Extinction rate of a population with dormancy

Each site of an infinite chain is empty (0) or holds a particle (active, A, or dormant, D). Strings of adjacent sites change as follows:
A → 0 at rate 1
A → D at rate 0.5
D → A at rate 0.5
A0 → AA and 0A → AA at rate 0.25 each
Bound the gap α above the empty state: the supremum of the rates at which the mean particle number decays exponentially from every finite start.

Bounds are rounded outwards (lower ones down, upper ones up). Percentages come from the printed bounds.

Let [w] count the occurrences of a pattern w, with * for any site, and let a prime denote the expected rate of change. Empty sites can be eliminated, as in [A0] = [A] − [AA] − [AD]. Then
[A]′ = −[A] + 0.5[D] − 0.5[AA] − 0.25[AD] − 0.25[DA]
[D]′ = 0.5[A] − 0.5[D]
[AA]′ = 0.5[A] − 3.5[AA] + 0.25[AD] + 0.25[DA] + 0.5[A*A] − 0.5[AAA] − 0.5[ADA]
[AD]′ = 0.5[AA] − 2[AD] + 0.5[DD] + 0.25[A*D] − 0.25[AAD] − 0.25[ADD]
[DA]′ = 0.5[AA] − 2[DA] + 0.5[DD] + 0.25[D*A] − 0.25[DAA] − 0.25[DDA]
[DD]′ = 0.5[AD] + 0.5[DA] − [DD]

Lower bounds. These equations need not close. It is enough to find a combination F, at least a multiple of the particle number, with F′ ≤ −γF in every finite configuration; then α ≥ γ.
- F = 31[A] + 50[D] has F′ = −6[A] − 9.5[D] − 15.5[AA] − 7.75[AD] − 7.75[DA]. On the configurations A, D, AA, AD, DA, DD, −F′/F is 0.19, 0.19, 0.44, 0.29, 0.29, 0.19. In general −F′ − 0.19F = 0.11[A] + 15.5[AA] + 7.75[AD] + 7.75[DA] ≥ 0, so α ≥ 0.19.
- F = 56[A] + 100[D] − 13[AA] − 15[AD] − 15[DA] − 19[DD] = 43[A] + 81[D] + 13[0A] + 17[0D] + 2[AD] + 2[D0] has F′ = −12.5[A] − 22[D] + 2.5[AA] + 3.25[AD] + 3.25[DA] + 4[DD] − 6.5[A*A] − 3.75[A*D] + 6.5[AAA] + 3.75[AAD] + 6.5[ADA] + 3.75[ADD] − 3.75[D*A] + 3.75[DAA] + 3.75[DDA]. On the configurations A, D, AA, AD, DA, DD, −F′/F is 0.22, 0.22, 0.23, 0.22, 0.22, 0.22. In general −F′ − 0.22F = 0.18[A] + 0.36[AA] + 0.05[AD] + 0.05[DA] + 0.18[DD] + 6.5[A0A] + 3.75[A0D] + 3.75[D0A] ≥ 0, so α ≥ 0.22.

Upper bounds. Ending the process once its particles span more than 2 sites only speeds the decay. The shapes A, D, AA, AD, DA, DD then have the generator G = [[−2,0.5,0.5,0,0,0], [0.5,−0.5,0,0,0,0], [2,0,−3.5,0.5,0.5,0], [0,1,0.5,−2.25,0,0.5], [0,1,0.5,0,−2.25,0.5], [0,0,0,0.5,0.5,−1]]. The vector f = (10, 22, 13, 22, 22, 30) has −Gf = (2.5, 6, 3.5, 6, 6, 8) ≤ 0.273f, so α ≤ 0.273. Widths 1, 2, 3, 5, 7 with f optimized give 0.349, 0.270, 0.239, 0.2238, 0.22215 (the last in 2 s).

An F with F′ ≥ −γF likewise gives α ≤ γ. Linear programs over the patterns up to each length, verified in integers, give:
length | α ≥ | α ≤ | seconds
1 | 0.190 | 0.293 | 0.2
2 | 0.2211 | 0.241 | 0.2
3 | 0.22189 | 0.2275 | 0.3
4 | 0.22194 | 0.2237 | 0.7
5 | 0.22194 | 0.22248 | 7

So 0.22194 ≤ α ≤ 0.22215, a width of 0.095% of the upper bound. Counts of single sites reach 86% of the upper bound.